Coupled CH₃ and CD₃ tops in dimethylketene

In dimethylketene (SMILES CC(C)=C=O), top 1 is a CH₃ on C and top 2 a CD₃ on C. Let φᵢ be top i's angle from the potential's minimum, right-handed about the bond that points out to it. With pᵢ = −i∂/∂φᵢ, yᵢ = 1 − cos 3φᵢ and sᵢ = sin 3φᵢ, the model on the torus is, in cm⁻¹,

H = 5.43p₁² + 2.81p₂² − 0.07p₁p₂ + 346y₁ + 346y₂ + 10y₁y₂ + 9s₁s₂.

The potential was fitted to MP2/def2-TZVP energies of relaxed structures (rms error 8 cm⁻¹), and the kinetic terms come from the moments of inertia; the rounded numbers define H. Each pᵢ is conserved modulo 3. Let E(σ₁,σ₂) be the lowest level with pᵢ ≡ σᵢ, and bound E(0,0), E(1,0), E(0,1), E(1,1) and E(1,−1) well enough to order them. All claims are about this model, not about experiment.

Bounds, including derived ones and the separated tops' levels, are rounded outwards (lower ones down, upper ones up), unless marked ≈. The percentage comes from the printed numbers.

First separate the tops, using −0.07p₁p₂ ≥ −0.035(p₁² + p₂²), 10y₁y₂ ≥ 0 and 9s₁s₂ ≥ −4.5(s₁² + s₂²). Then H ≥ h₁ + h₂, with h₁ = 5.395p₁² + 346y₁ − 4.5s₁² and h₂ = 2.775p₂² + 346y₂ − 4.5s₂². Plane waves with a bounded tail give their two lowest levels from below: h₁ has 87.528 and 256.205 for σ = 0, and 87.529 and 256.183 for σ = ±1; h₂ has 63.388 and 187.014 for σ = 0, and 63.388 and 187.014 for σ = ±1. The sum of the two tops' lowest levels bounds a sector's lowest level. The smaller sum with one top excited, β, bounds its next level.

sector | separable bound | β
(0,0) | 150.916 | 274.542
(1,0) | 150.917 | 274.543
(0,1) | 150.916 | 274.542
(1,1) | 150.917 | 274.543
(1,−1) | 150.917 | 274.543

Against the upper bound E(0,0) ≤ 153.412452 found below, this is 2.50 too low (1.6% of E(0,0), in 400 ms), whereas the product state closest to the last Ritz vector below gives E(0,0) ≤ 153.432, 0.020 higher. Switching on one coupling at a time (uncertified), −0.07p₁p₂ moves the level by −0.0015 and leaves a slack of 0.67; 10y₁y₂ moves the level by 0.13 and leaves a slack of 0.13; 9s₁s₂ moves the level by −0.0096 and leaves a slack of 1.7.

In waves with pᵢ = σᵢ + 3kᵢ, the diagonal is the kinetic energy plus 702, and the elements for a step in (p₁, p₂) are −178 for ±(3, 0), −178 for ±(0, 3), 0.25 for ±(3, 3) and 4.75 for ±(3, −3). Keep |kᵢ| ≤ M. The Ritz vector's mean and variance, evaluated exactly, go into Temple's inequality with β. In the table it first beats the separable bound at M = 4, where it is 153.4607 − 42.609/(274.542 − 153.4607) ≈ 153.109 for E(0,0). Differences between sectors are taken before the levels' bounds are rounded.

M | E(0,0) | E(1,0) − E(0,0) | E(0,1) − E(0,0) | E(1,1) − E(1,−1) | time
1 | [−556, 240] | [−890, 798] | [−849, 797] | [−964, 967] | 8 ms
2 | [116, 166] | [−52, 51] | [−51, 51] | [−56, 56] | 20 ms
3 | [149.0, 154.5] | [−6, 6] | [−6, 6] | [−7, 7] | 40 ms
4 | [153.10, 153.47] | [−0.39, 0.36] | [−0.47, 0.38] | [−0.6, 0.6] | 60 ms
5 | [153.400, 153.414] | [−0.014, 0.014] | [−0.021, 0.015] | [−0.023, 0.023] | 90 ms
6 | [153.41218, 153.41248] | [0.00016, 0.00075] | [−0.00055, 0.00032] | [−0.0006, 0.0006] | 100 ms
7 | [153.412448, 153.412452] | [0.0004532, 0.0004609] | [−8×10⁻⁶, 6×10⁻⁶] | [−9×10⁻⁶, 9×10⁻⁶] | 200 ms
8 | [153.412451, 153.412452] | [0.00045703, 0.00045711] | [1.00×10⁻⁶, 1.13×10⁻⁶] | [−9×10⁻⁸, 9×10⁻⁸] | 200 ms
9 | [153.412451, 153.412452] | [0.00045707, 0.00045708] | [1.0920×10⁻⁶, 1.0928×10⁻⁶] | [−6×10⁻¹⁰, 6×10⁻¹⁰] | 400 ms
10 | [153.412451, 153.412452] | [0.00045707, 0.00045708] | [1.0925×10⁻⁶, 1.0926×10⁻⁶] | [−3.8×10⁻¹², 1.0×10⁻¹²] | 300 ms
11 | [153.412451, 153.412452] | [0.00045707, 0.00045708] | [1.0925×10⁻⁶, 1.0926×10⁻⁶] | [−1.390×10⁻¹², −1.375×10⁻¹²] | 400 ms
12 | [153.412451, 153.412452] | [0.00045707, 0.00045708] | [1.0925×10⁻⁶, 1.0926×10⁻⁶] | [−1.3826×10⁻¹², −1.3825×10⁻¹²] | 700 ms

The sign of E(1,0) − E(0,0) is fixed at M = 6, the sign of E(0,1) − E(0,0) is fixed at M = 8 and the sign of E(1,1) − E(1,−1) is fixed at M = 11. The last row's bounds also put E(1,0) − E(0,1) in [0.00045597, 0.00045598] and E(1,1) − E(1,0) in [1.0925×10⁻⁶, 1.0926×10⁻⁶], so the order in dimethylketene is E(0,0) < E(0,1) < E(1,0) < E(1,1) < E(1,−1). The splitting E(1,0) − E(0,0) is 13.702 to 13.703 MHz. For independent tops the splittings would add; here the mean of E(1,±1) departs from that by an amount in [2.25×10⁻¹², 2.26×10⁻¹²]. Alone, and uncertified, −0.07p₁p₂ would make E(1,1) − E(1,−1) equal to −1.8×10⁻¹², and 9s₁s₂ to −5.1×10⁻¹⁶.

Gaps and ratios use the printed bounds unless stated. Intermediate decimals and uncertified values are each rounded from full precision. The conclusions use the row M = 12.